Five particles on a line with contact forces, of masses 1, 1, 1, 1 and 5

In the 1D continuum (ħ = 1), five particles with masses 1, 1, 1, 1 and 5 have
H = p₁²/2 + p₂²/2 + p₃²/2 + p₄²/2 + p₅²/10 − δ(x₁₂) − δ(x₁₃) − δ(x₁₄) − 2δ(x₁₅) − δ(x₂₃) − δ(x₂₄) − 2δ(x₂₅) − δ(x₃₄) − 2δ(x₃₅).
E is the bottom of the spectrum at zero total momentum, with no exchange symmetry imposed. Here xᵢⱼ = xᵢ − xⱼ.

Final and intermediate bounds are rounded outwards (lower ones down, upper ones up). Percentage gaps come from the printed bounds.

1. Pairs. If the momentum k is conjugate to a separation x, the lowest level of ak² − gδ(x) is −g²/(4a). A sum of such terms is at least the sum of their minima, and repulsions can be dropped. If each particle splits its kinetic energy equally among its attractive pairs, they get a = 1/4, 1/4, 7/24, 19/120, 1/4, 7/24, 19/120, 7/24, 19/120, and E ≥ −(3/(1/4) + 3/(7/24) + 3·4/(19/120))/4 = −3261/133 ≥ −24.52.

2. Local energy. The kinks of ψ = exp(−(1/6)(3|x₁₂| + 3|x₁₃| + 3|x₁₄| + 10|x₁₅| + 3|x₂₃| + 3|x₂₄| + 10|x₂₅| + 3|x₃₄| + 10|x₃₅|)) cancel every δ. With the particles in a given order, ψ decays along each gap at a rate that sums the coefficients across it. Let Q = Σ (change of rate at a particle)²/(its mass). With rates in units of 1/6, Hψ/ψ = −(1/72)Q. Up to symmetry the orders are
12345: rates 19, 32, 39, 30; Q = 19² + 13² + 7² + 9² + 30²/5 = 840
12354: rates 19, 32, 39, 9; Q = 19² + 13² + 7² + 30²/5 + 9² = 840
12435: rates 19, 32, 29, 30; Q = 19² + 13² + 3² + 1² + 30²/5 = 720
12453: rates 19, 32, 29, 19; Q = 19² + 13² + 3² + 10²/5 + 19² = 920
12534: rates 19, 32, 22, 9; Q = 19² + 13² + 10²/5 + 13² + 9² = 800
12543: rates 19, 32, 22, 19; Q = 19² + 13² + 10²/5 + 3² + 19² = 920
14235: rates 19, 22, 29, 30; Q = 19² + 3² + 7² + 1² + 30²/5 = 600
14253: rates 19, 22, 29, 19; Q = 19² + 3² + 7² + 10²/5 + 19² = 800
15234: rates 19, 29, 22, 9; Q = 19² + 10²/5 + 7² + 13² + 9² = 680
41235: rates 9, 22, 29, 30; Q = 9² + 13² + 7² + 1² + 30²/5 = 480
By Barta's inequality a worst order, 12453, gives E ≥ −(1/72)·920 = −115/9 ≥ −12.78.

3. The same ψ as a trial state. An order's weight is its relative multiplicity (1 unless marked) over the product of its rates:
Σ weights = 1/711360 + 1/213408 + 1/528960 + 1/335008 + 1/120384 + 1/254144 + 1/363660 + 1/230318 + 1/109098 + 1/172260 ≤ 0.000045272,
Σ weights·Q = 840/711360 + 840/213408 + 720/528960 + 920/335008 + 800/120384 + 920/254144 + 600/363660 + 800/230318 + 680/109098 + 480/172260 ≥ 0.033632,
so E ≤ −(1/72)·0.033632/0.000045272 ≤ −10.31.

Result: −12.78 ≤ E ≤ −10.31. Relative to the trial state's total binding, 10.31, the gaps are 138% (equal shares) and 24.0% (local energy). Orders equivalent to 12453 hold 6.6% of ψ², and those equivalent to 15234, with the largest weight, hold 20.2%.

The same argument bounds each pair of fragments. Their largest Q add up to one of these values, each shown for one split:
2345 and 1: 16² + 16² = 512
1235 and 4: 16² + 10² + 10²/5 + 16² = 632
1234 and 5: 9² + 3² + 3² + 9² = 180
345 and 12: 13² + 3² + 10²/5 + 3² + 3² = 216
235 and 14: 13² + 13² + 3² + 3² = 356
234 and 15: 6² + 6² + 10² + 10²/5 = 192
123 and 45: 6² + 6² = 72
So the break-up threshold is at least −(1/72)·632 ≥ −8.78, and the cluster is bound by at least 1.53.

Second case. Five particles with masses 1, 1, 1, 1 and 5 have
H = p₁²/2 + p₂²/2 + p₃²/2 + p₄²/2 + p₅²/10 + δ(x₁₂) + δ(x₁₃) − δ(x₁₄) − 2δ(x₁₅) + δ(x₂₃) − δ(x₂₄) − 2δ(x₂₅) − δ(x₃₄) − 2δ(x₃₅) + δ(x₄₅).

1. Pairs. If each particle splits its kinetic energy equally among its attractive pairs, they get a = 5/12, 17/60, 5/12, 17/60, 5/12, 17/60, and E ≥ −(3/(5/12) + 3·4/(17/60))/4 = −1053/85 ≥ −12.389.

2. Local energy. The kinks of ψ = exp(−(1/6)(−3|x₁₂| − 3|x₁₃| + 3|x₁₄| + 10|x₁₅| − 3|x₂₃| + 3|x₂₄| + 10|x₂₅| + 3|x₃₄| + 10|x₃₅| − 5|x₄₅|)) cancel every δ. With rates in units of 1/6, Hψ/ψ = −(1/72)Q. Up to symmetry the orders are
12345: rates 7, 20, 39, 25; Q = 7² + 13² + 19² + 14² + 25²/5 = 900
12354: rates 7, 20, 39, 4; Q = 7² + 13² + 19² + 35²/5 + 4² = 840
12435: rates 7, 20, 12, 25; Q = 7² + 13² + 8² + 13² + 25²/5 = 576
12453: rates 7, 20, 12, 7; Q = 7² + 13² + 8² + 5²/5 + 7² = 336
12534: rates 7, 20, 5, 4; Q = 7² + 13² + 15²/5 + 1² + 4² = 280
12543: rates 7, 20, 5, 7; Q = 7² + 13² + 15²/5 + 2² + 7² = 316
14235: rates 7, 5, 12, 25; Q = 7² + 2² + 7² + 13² + 25²/5 = 396
14253: rates 7, 5, 12, 7; Q = 7² + 2² + 7² + 5²/5 + 7² = 156
15234: rates 7, 12, 5, 4; Q = 7² + 5²/5 + 7² + 1² + 4² = 120
41235: rates 4, 5, 12, 25; Q = 4² + 1² + 7² + 13² + 25²/5 = 360
By Barta's inequality the worst order, 12345, gives E ≥ −(1/72)·900 = −12.5.

3. The same ψ as a trial state.
Σ weights = 1/136500 + 1/21840 + 1/42000 + 1/11760 + 1/2800 + 1/4900 + 1/10500 + 1/2940 + 1/1680 + 1/6000 ≤ 0.0019205,
Σ weights·Q = 900/136500 + 840/21840 + 576/42000 + 336/11760 + 280/2800 + 316/4900 + 396/10500 + 156/2940 + 120/1680 + 360/6000 ≥ 0.47403,
so E ≤ −(1/72)·0.47403/0.0019205 = −1145/334 ≤ −3.428.

Result: −12.389 ≤ E ≤ −3.428. Relative to the trial state's total binding, 3.428, the gaps are 261% (equal shares) and 265% (local energy). Orders equivalent to 12345 hold 0.38% of ψ², and those equivalent to 15234, with the largest weight, hold 31.0%.

The same argument bounds each pair of fragments. Their largest Q (0 for one without attraction) add up to one of these values, each shown for one split:
2345 and 1: 10² + 16² + 11² + 15²/5 = 522
1235 and 4: 4² + 10² + 16² + 30²/5 = 552
1234 and 5: 3² + 3² + 9² + 9² = 180
345 and 12: 13² + 8² + 5²/5 = 238
235 and 14: 7² + 13² + 20²/5 + 3² + 3² = 316
234 and 15: 6² + 6² + 10² + 10²/5 = 192
123 and 45: 0
So the break-up threshold is at least −(1/72)·552 ≥ −7.667, which is too low for −3.428 to prove binding.

Third case. Five particles with masses 1, 1, 1, 5 and 1 have
H = p₁²/2 + p₂²/2 + p₃²/2 + p₄²/10 + p₅²/2 − 3δ(x₁₄) − δ(x₁₅) − 3δ(x₂₄) − δ(x₂₅) − 3δ(x₃₄) − δ(x₃₅) + δ(x₄₅).

1. Pairs. If each particle splits its kinetic energy equally among its attractive pairs, they get a = 17/60, 5/12, 17/60, 5/12, 17/60, 5/12, and E ≥ −(3·9/(17/60) + 3/(5/12))/4 = −2178/85 ≥ −25.63.

2. Local energy. The kinks of ψ = exp(−(1/6)(15|x₁₄| + 3|x₁₅| + 15|x₂₄| + 3|x₂₅| + 15|x₃₄| + 3|x₃₅| − 5|x₄₅|)) cancel every δ. With rates in units of 1/6, Hψ/ψ = −(1/72)Q. Up to symmetry the orders are
12345: rates 18, 36, 54, 4; Q = 18² + 18² + 18² + 50²/5 + 4² = 1488
12354: rates 18, 36, 54, 40; Q = 18² + 18² + 18² + 14² + 40²/5 = 1488
12435: rates 18, 36, 16, 4; Q = 18² + 18² + 20²/5 + 12² + 4² = 888
12453: rates 18, 36, 16, 18; Q = 18² + 18² + 20²/5 + 2² + 18² = 1056
12534: rates 18, 36, 28, 40; Q = 18² + 18² + 8² + 12² + 40²/5 = 1176
12543: rates 18, 36, 28, 18; Q = 18² + 18² + 8² + 10²/5 + 18² = 1056
14235: rates 18, 28, 16, 4; Q = 18² + 10²/5 + 12² + 12² + 4² = 648
14253: rates 18, 28, 16, 18; Q = 18² + 10²/5 + 12² + 2² + 18² = 816
15234: rates 18, 16, 28, 40; Q = 18² + 2² + 12² + 12² + 40²/5 = 936
41235: rates 40, 28, 16, 4; Q = 40²/5 + 12² + 12² + 12² + 4² = 768
By Barta's inequality a worst order, 12345, gives E ≥ −(1/72)·1488 = −62/3 ≥ −20.67.

3. The same ψ as a trial state.
Σ weights = 1/139968 + 1/1399680 + 1/41472 + 1/186624 + 1/725760 + 1/326592 + 1/32256 + 1/145152 + 1/322560 + 1/71680 ≤ 0.000096713,
Σ weights·Q = 1488/139968 + 1488/1399680 + 888/41472 + 1056/186624 + 1176/725760 + 1056/326592 + 648/32256 + 816/145152 + 936/322560 + 768/71680 ≥ 0.082945,
so E ≤ −(1/72)·0.082945/0.000096713 ≤ −11.91.

Result: −20.67 ≤ E ≤ −11.91. Relative to the trial state's total binding, 11.91, the gaps are 115% (equal shares) and 73.6% (local energy). Orders equivalent to 12345 hold 7.4% of ψ², and those equivalent to 14235, with the largest weight, hold 32.1%.

The same argument bounds each pair of fragments. Their largest Q (0 for one without attraction) add up to one of these values, each shown for one split:
2345 and 1: 18² + 18² + 35²/5 + 1² = 894
1235 and 4: 3² + 3² + 3² + 9² = 108
1234 and 5: 15² + 15² + 15² + 45²/5 = 1080
345 and 12: 18² + 20²/5 + 2² = 408
235 and 14: 3² + 3² + 6² + 15² + 15²/5 = 324
234 and 15: 15² + 15² + 30²/5 + 3² + 3² = 648
123 and 45: 0
So the break-up threshold is at least −(1/72)·1080 = −15, which is too low for −11.91 to prove binding.